Spectral gap of a quantum graph with 14 vertices and 14 wires

The wires are BC, BD, CL, EF, EM, HI of length 1; CE, DG of length 2; AB, AD, AK, GH, GJ, HN of length 3. The Hamiltonian is −d²/dx², with ψ continuous and outgoing slopes that add up to zero at each vertex, so λ₁ = 0. Bound the gap λ₂. How far does it rise when two vertices are merged?

Bounds are rounded outwards (lower ones down, upper ones up). Percentages and ratios come from the printed bounds.

Cutting AK, BC, CE, CL, DG, EF, EM, GH, GJ, HI or HN disconnects the graph, so rearrangement compares it only with an interval of the same length 28 (Nicaise): λ₂ ≥ π²/784 ≥ 0.0125.

From above, take ψ linear on each wire, with A = −5, B = −4, C = −5, D = −2, E = −7, F = −7, G = 4, H = 10, I = 10, J = 5, K = −6, L = −5, M = −7, N = 12.

wire | ℓ | ∫ψ′² | ∫ψ | ∫ψ²
AB | 3 | 1/3 | −27/2 | 61
AD | 3 | 3 | −21/2 | 39
AK | 3 | 1/3 | −33/2 | 91
BC | 1 | 1 | −9/2 | 61/3
BD | 1 | 4 | −3 | 28/3
CE | 2 | 2 | −12 | 218/3
CL | 1 | 0 | −5 | 25
DG | 2 | 18 | 2 | 8
EF | 1 | 0 | −7 | 49
EM | 1 | 0 | −7 | 49
GH | 3 | 12 | 21 | 156
GJ | 3 | 1/3 | 27/2 | 61
HI | 1 | 0 | 10 | 100
HN | 3 | 4/3 | 33 | 364
all | 28 | 127/3 | 1/2 | 3316/3

With its mean removed, λ₂ ≤ (127/3)/(3316/3 − (1/2)²/28) = 14224/371389 ≤ 0.03830.

On all such functions, ∫ψ′² − 0.036∫ψ² has the diagonal (0.892, 2.273, 2.452, 1.761, 2.452, 0.988, 1.071, 1.583, 0.988, 0.2973, 0.2973, 0.988, 0.988, 0.2973) and the off-diagonals −1.006 for ℓ = 1, −0.512 for ℓ = 2 and −0.3513 for ℓ = 3. Of its pivots 0.892, 2.13, 1.98, 0.863, 2.30, 0.547, 0.761, 1.42, 0.276, 0.069, −0.073, 1.48, 0.322, 0.014, one is negative, so these functions' gap exceeds 0.036. The rest of a general ψ vanishes at the vertices, adds its energy without a cross term, and costs at least π²/9. By Cauchy–Schwarz, 1/λ₂ ≤ 1/0.036 + 9/π², so λ₂ ≥ 0.03485. Dividing the wires into equal elements, the same two arguments give:

length | nodes | lower | upper | width/upper | time
1 | 28 | 0.03712 | 0.03727 | 0.40% | 7 ms
1/2 | 56 | 0.037141 | 0.037177 | 0.097% | 5 ms
1/4 | 112 | 0.0371460 | 0.0371549 | 0.024% | 9 ms
1/8 | 224 | 0.0371472 | 0.0371495 | 0.0062% | 50 ms

On a wire of length ℓ, a solution of energy k² is fixed by its end values, which allows an exact count. The number of levels below k² is Σ⌊kℓ/π⌋ plus the number of negative Gaussian pivots of the vertex matrix with diagonal Σ cot kℓ and off-diagonals −1/sin kℓ.

Here every kℓ is below π, so only the pivots count.

k | pivots, A to N | count
0.19273 | 4.60, 11.1, 10.2, 4.42, 11.9, 2.83, 3.90, 7.33, 1.41, 0.307, −0.630, 6.03, 1.54, 0.00011 | 1
0.19274 | 4.60, 11.1, 10.2, 4.42, 11.9, 2.83, 3.90, 7.33, 1.41, 0.307, −0.630, 6.03, 1.54, −4.5×10⁻⁵ | 2

The count alone gives 0.0371448 ≤ λ₂ ≤ 0.0371488, and its lower bound is 3.0 times the first one. The elements' best lower bound is sharper, so in all 0.0371472 ≤ λ₂ ≤ 0.0371488.

Merging is one constraint, so the new gap lies between λ₂ and λ₃. The same count gives λ₃ ≤ 0.09513, and is repeated for seven of the 91 pairs, starting where the trial ψ differs most.

merged | trial ψ at its vertices | new λ₂ ≥ | new λ₂ ≤ | change of midpoint
E with N | −7, 12 | 0.074900 | 0.074901 | +102%
B with N | −4, 12 | 0.084725 | 0.084726 | +128%
D with I | −2, 10 | 0.076246 | 0.076247 | +105%
B with J | −4, 5 | 0.048809 | 0.048810 | +31%
H with J | 10, 5 | 0.041050 | 0.041052 | +11%
B with K | −4, −6 | 0.037517 | 0.037519 | +1.0%
C with K | −5, −6 | 0.037159 | 0.037160 | +0.03%

Among these, the largest rise is 128%, for B with N.